A rational local energy for a quartic-plus-sextic potential on the line

(a) A particle on the line has H = −d²/dx² + V with V = 2x⁶ − x⁴/4 (ħ²/2m = 1). E₀ is its lowest energy. Bound E₀ by Barta's inequality, with a polynomial factor in the positive function, and by a trial state.
(b) E₀ is its lowest energy among odd states. The rest is as in (a).

Bounds are rounded outwards (lower ones down, upper ones up). Gaps and percentages come from the rounded numbers as printed.

(a) The ground state has no node, so work among even states. By symmetry all formulas are written for x > 0.

If ψ > 0 and U = Hψ/ψ, the energy of any gψ is ∫ψ²(g′² + Ug²), so E₀ ≥ inf U.

Take ψ = φ = e^(−x²/2). Then
  ψ′/φ = −x
  ψ″/φ = x² − 1
  U = 2x⁶ − x⁴/4 − x² + 1
  U − 5/8 = 2x⁶ − x⁴/4 − x² + 3/8 = (x² − 1/2)²(2x² + 3/2) + x⁴/4 ≥ 0
so E₀ ≥ 5/8 = 0.625.

Take ψ = (1 + 7x²/10)φ with φ = e^(−5x²/4). Then
  ψ′/φ = −7x³/4 − 11x/10
  ψ″/φ = 35x⁴/8 − 5x²/2 − 11/10
  U = (7x⁸/5 + 73x⁶/40 − 37x⁴/8 + 5x²/2 + 11/10)/(1 + 7x²/10)
  (7x² + 10)(U − 1) = 14x⁸ + 73x⁶/4 − 185x⁴/4 + 18x² + 1 = (x² − 3/4)²(14x⁴ + 157x²/4 + 3/4) + 4(x² − 3/8)² + 3x²/64 + 1/64 ≥ 0
so E₀ ≥ 1.

Take ψ = (1 + 13x²/10 + 4x⁴/5)φ with φ = e^(−77x²/40). Then
  ψ′/φ = −77x⁵/25 − 361x³/200 − 5x/4
  ψ″/φ = 5929x⁶/500 − 33803x⁴/4000 − 241x²/400 − 5/4
  U = (8x¹⁰/5 + 12x⁸/5 − 10183x⁶/1000 + 32803x⁴/4000 + 241x²/400 + 5/4)/(1 + 13x²/10 + 4x⁴/5)
  (8x⁴ + 13x² + 10)(U − 6/5) = 16x¹⁰ + 24x⁸ − 10183x⁶/100 + 28963x⁴/400 − 383x²/40 + 1/2 = (x² − 1)²[(117649/3200)(x² − 40/343)² + 16x⁶ + 2303x⁴/128] + 497x⁸/400 + 13x⁶/50 ≥ 0
so E₀ ≥ 6/5 = 1.2.

Upper bound. The mean energy of any trial state is at least E₀. The state ψ = e^(−ax²/2) has ⟨xⁿ⁺²⟩/⟨xⁿ⟩ = (n + 1)/(2a), and kinetic energy a/2. So ⟨H⟩ = a/2 + 15/(4a³) − 3/(16a²), which has a minimum near a = 2.14, and a = 2 gives E₀ ≤ 1 + 15/32 − 3/64 = 91/64 < 1.422.

A more flexible state does better. Take ψ = (1 + 3x²/2)φ with φ = e^(−7x²/4), so that ψ′/φ = −21x³/4 − x/2. Averaging over the normalized φ², ⟨xⁿ⁺²⟩/⟨xⁿ⟩ = (n + 1)/7, so ⟨x²⟩ = 1/7, ⟨x⁴⟩ = 3/49, ⟨x⁶⟩ = 15/343, ⟨x⁸⟩ = 15/343 and ⟨x¹⁰⟩ = 135/2401. Then
  norm = ⟨9x⁴/4 + 3x² + 1⟩ = 27/196 + 3/7 + 1 = 307/196
  kinetic = ⟨441x⁶/16 + 21x⁴/4 + x²/4⟩ = 135/112 + 9/28 + 1/28 = 25/16
  potential = ⟨9x¹⁰/2 + 87x⁸/16 + 5x⁶/4 − x⁴/4⟩ = 1215/4802 + 1305/5488 + 75/1372 − 3/196 = 20367/38416
and E₀ ≤ (25/16 + 20367/38416)/(307/196) = 20098/15043 < 1.337.

So 1.200 ≤ E₀ ≤ 1.337, a gap of 10% of the zero-point energy (1.32). Numerically (uncertified) E₀ ≈ 1.3173. On the same scale the lower bounds 0.625, 1.000 and 1.200 miss it by 52%, 24% and 8.9%, and the upper bounds 1.422 and 1.337 by 7.9% and 1.5%.

(b) Writing ψ = xf(|x|) makes f a radial function in 3 dimensions, with ∇²f = f″ + 2f′/x and weight x². Below, x stands for |x|.

If f > 0 and U = Hf/f, the energy of any gf is ∫f²(g′² + Ug²) with the same weight, so E₀ ≥ inf U.

Take f = φ = e^(−x²). Then
  f′/φ = −2x
  ∇²f/φ = 4x² − 6
  U = 2x⁶ − x⁴/4 − 4x² + 6
  U − 18/5 = 2x⁶ − x⁴/4 − 4x² + 12/5 = 2x²(x² − 1)² + (15/4)(x² − 4/5)² ≥ 0
so E₀ ≥ 18/5 = 3.6.

Take f = (1 + 3x²/4)φ with φ = e^(−3x²/2). Then
  f′/φ = −9x³/4 − 3x/2
  ∇²f/φ = 27x⁴/4 − 27x²/4 − 9/2
  U = (3x⁸/2 + 29x⁶/16 − 7x⁴ + 27x²/4 + 9/2)/(1 + 3x²/4)
  (3x² + 4)(U − 21/5) = 6x⁸ + 29x⁶/4 − 28x⁴ + 72x²/5 + 6/5 = x²(x² − 11/12)²(6x² + 73/4) + (5/12)(x² − 3/2)² + 907x²/2880 + 21/80 ≥ 0
so E₀ ≥ 21/5 = 4.2.

Take f = (1 + 5x²/4 + 7x⁴/8)φ with φ = e^(−17x²/8). Then
  f′/φ = −119x⁵/32 − 29x³/16 − 7x/4
  ∇²f/φ = 2023x⁶/128 − 1173x⁴/64 − 13x²/8 − 21/4
  U = (7x¹⁰/4 + 73x⁸/32 − 1807x⁶/128 + 1157x⁴/64 + 13x²/8 + 21/4)/(1 + 5x²/4 + 7x⁴/8)
  (7x⁴ + 10x² + 8)(U − 47/10) = 14x¹⁰ + 73x⁸/4 − 1807x⁶/16 + 4469x⁴/40 − 34x² + 22/5 = (x² − 11/10)²[(x² − 1/4)²(14x² + 1121/20) + 2073x²/400 + 343/8000] + x⁴/2 + 611x²/1600 + 5467/50000 ≥ 0
so E₀ ≥ 47/10 = 4.7.

Upper bound. The state f = e^(−ax²/2) has ⟨xⁿ⁺²⟩/⟨xⁿ⟩ = (n + 3)/(2a), and kinetic energy 3a/2. So ⟨H⟩ = 3a/2 + 105/(4a³) − 15/(16a²), which has a minimum near a = 2.65, and a = 3 gives E₀ ≤ 9/2 + 35/36 − 5/48 = 773/144 < 5.369.

A more flexible state does better. Take f = (1 + 5x²/4)φ with φ = e^(−15x²/8), so that f′/φ = −75x³/16 − 5x/4. Averaging over the normalized φ², ⟨xⁿ⁺²⟩/⟨xⁿ⟩ = 2(n + 3)/15, so ⟨x²⟩ = 2/5, ⟨x⁴⟩ = 4/15, ⟨x⁶⟩ = 56/225, ⟨x⁸⟩ = 112/375 and ⟨x¹⁰⟩ = 2464/5625. Then
  norm = ⟨25x⁴/16 + 5x²/2 + 1⟩ = 5/12 + 1 + 1 = 29/12
  kinetic = ⟨5625x⁶/256 + 375x⁴/32 + 25x²/16⟩ = 175/32 + 25/8 + 5/8 = 295/32
  potential = ⟨25x¹⁰/8 + 295x⁸/64 + 11x⁶/8 − x⁴/4⟩ = 308/225 + 413/300 + 77/225 − 1/15 = 2719/900
and E₀ ≤ (295/32 + 2719/900)/(29/12) = 88127/17400 < 5.065.

So 4.700 ≤ E₀ ≤ 5.065, a gap of 7.3% of the height above the bottom of the well (5.02). Numerically (uncertified) E₀ ≈ 5.0193. On the same scale the lower bounds 3.600, 4.200 and 4.700 miss it by 28%, 16% and 6.4%, and the upper bounds 5.369 and 5.065 by 7.0% and 0.91%.